Spin-polarized electrons in a Landau level at ν = 1/2 with V₁ and V₃ repulsion: bounds in the thermodynamic limit

Spin-polarized electrons are restricted to a Landau level of the infinite plane, at filling ν = 1/2. Pairs of relative angular momentum m have the energies V₁ = 1 and V₃ = 0.5, and the others none. The magnetic length is 1. Bound e, the least energy per particle of a translation-invariant state.

Bounds are rounded outwards (lower ones down, upper ones up). Gaps come from the printed numbers.

Uniform Hartree–Fock has e₀ = 2ν Σ V_m = 1.5. Fourier components b_G of the local filling add Σ b_G² U(G)/(2ν), where U = 4 Σ V_m L_m(G²) exp(−G²/2) = (6 − 10 G² + 3 G⁴ − (1/3) G⁶) exp(−G²/2). These periodic states (the crystals are triangular), averaged over translations, bound e from above. Each shows its first shells with |b_G| > 0.002, with U at the unrounded G, and r collects the other shells and the rounding.
Stripes of wave number 1.35, G ≈ 1.35, 4.05, 6.75: e₀ + 1·[2·0.318²·(−1.720) + 2·0.106²·(−0.225) + 2·0.064²·(−3×10⁻⁶) + r] ≤ 1.147, with r ≈ −0.0007.
Electron crystal, G ≈ 1.90, 3.30, 5.04: e₀ + 1·[6·0.199²·(−1.094) + 6·0.043²·(−0.768) + 12·0.005²·(−0.012) + r] ≤ 1.231, with r ≈ −0.0009.
Two-electron bubbles, G ≈ 1.35, 2.33, 2.69: e₀ + 1·[6·0.173²·(−1.719) + 6·0.045²·(−0.875) + 6·0.068²·(−0.955) + r] ≤ 1.139, with r ≈ −0.016.
Three-electron bubbles, G ≈ 1.10, 1.90, 2.20: e₀ + 1·[6·0.169²·(−1.254) + 6·0.053²·(−1.094) + 6·0.066²·(−0.882) + r] ≤ 1.234, with r ≈ −0.01.

The pair projector on m has the Fourier transform 4π L_m(q²) exp(−q²/2), with Laguerre's L_m. A positive-definite interaction costs at least its Hartree energy less its self-energy, which for that projector is ν − (−1)^m per particle. Pairs with even m don't occur, so their energies can be changed freely, and the others can be lowered. So use any pair energies w_m with w_m ≤ V_m for odd m and P(x) = Σ w_m L_m(x) ≥ 0 for x = q² ≥ 0. Then e ≥ −(1/2) Σ_even w_m + (3/2) Σ_odd w_m.
With w₀, …, w₄ = 1.969, 1, 0.875, 0.5, 0.25, Σ w_m L_m(x) = 4.594 − 5.25 x + 3.875 x²/2! − 1.5 x³/3! + 0.25 x⁴/4!. An exact root count shows P ≥ 0, with local minima of 0.00025 at q ≈ 1.46 and 0.00025 at q ≈ 3.14. So e ≥ (−1/2)·3.094 + (3/2)·1.5 ≥ 0.703.

The table gives the best such bound, with w_m to six places, as more m are used. It also describes the dual optimum (uncertified): the rings where P = 0, which carry all its structure factor, and its pairs per particle in each channel, which would be 1 without correlations.
m ≤ | e ≥ | gap | first rings, q | pairs, m = 1, 3, … | time
0 | 0.000 | 316% | – | – | 8 ms
2 | 0.000 | 316% | – | – | 0.6 s
4 | 0.703 | 121% | 1.46, 3.14 | 0.69, 0.03 | 0.4 s
6 | 0.703 | 121% | 1.46, 3.14 | 0.69, 0.03, 2.95 | 0.4 s
8 | 0.704 | 120% | 1.46, 3.14 | 0.68, 0.05, 2.92, 0.47 | 0.5 s
12 | 0.727 | 114% | 1.42, 2.93, 3.25 | 0.73, 0, 2.71, 0.55 | 0.5 s
20 | 0.744 | 109% | 1.43, 2.98, 3.44 | 0.72, 0.06, 2.55, 0.89 | 0.6 s
32 | 0.744 | 109% | 1.43, 2.98, 3.45 | 0.72, 0.06, 2.55, 0.89 | 1 s
So 0.744 ≤ e ≤ 1.139, with the lower bound from the row m ≤ 20, whose own certificate isn't printed. Gaps are shares of e₀ − 1.139 = 0.361, and include the trial state's error.

Other fillings, with m ≤ 20:
ν | e ≥ | e ≤ | best state tried
1/6 | 0.000 | 0 | Laughlin 1/5 with quasiholes
1/4 | 0.000 | 0.166 | electron crystal
1/3 | 0.062 | 0.492 | electron crystal
2/5 | 0.320 | 0.783 | stripes of wave number 1.35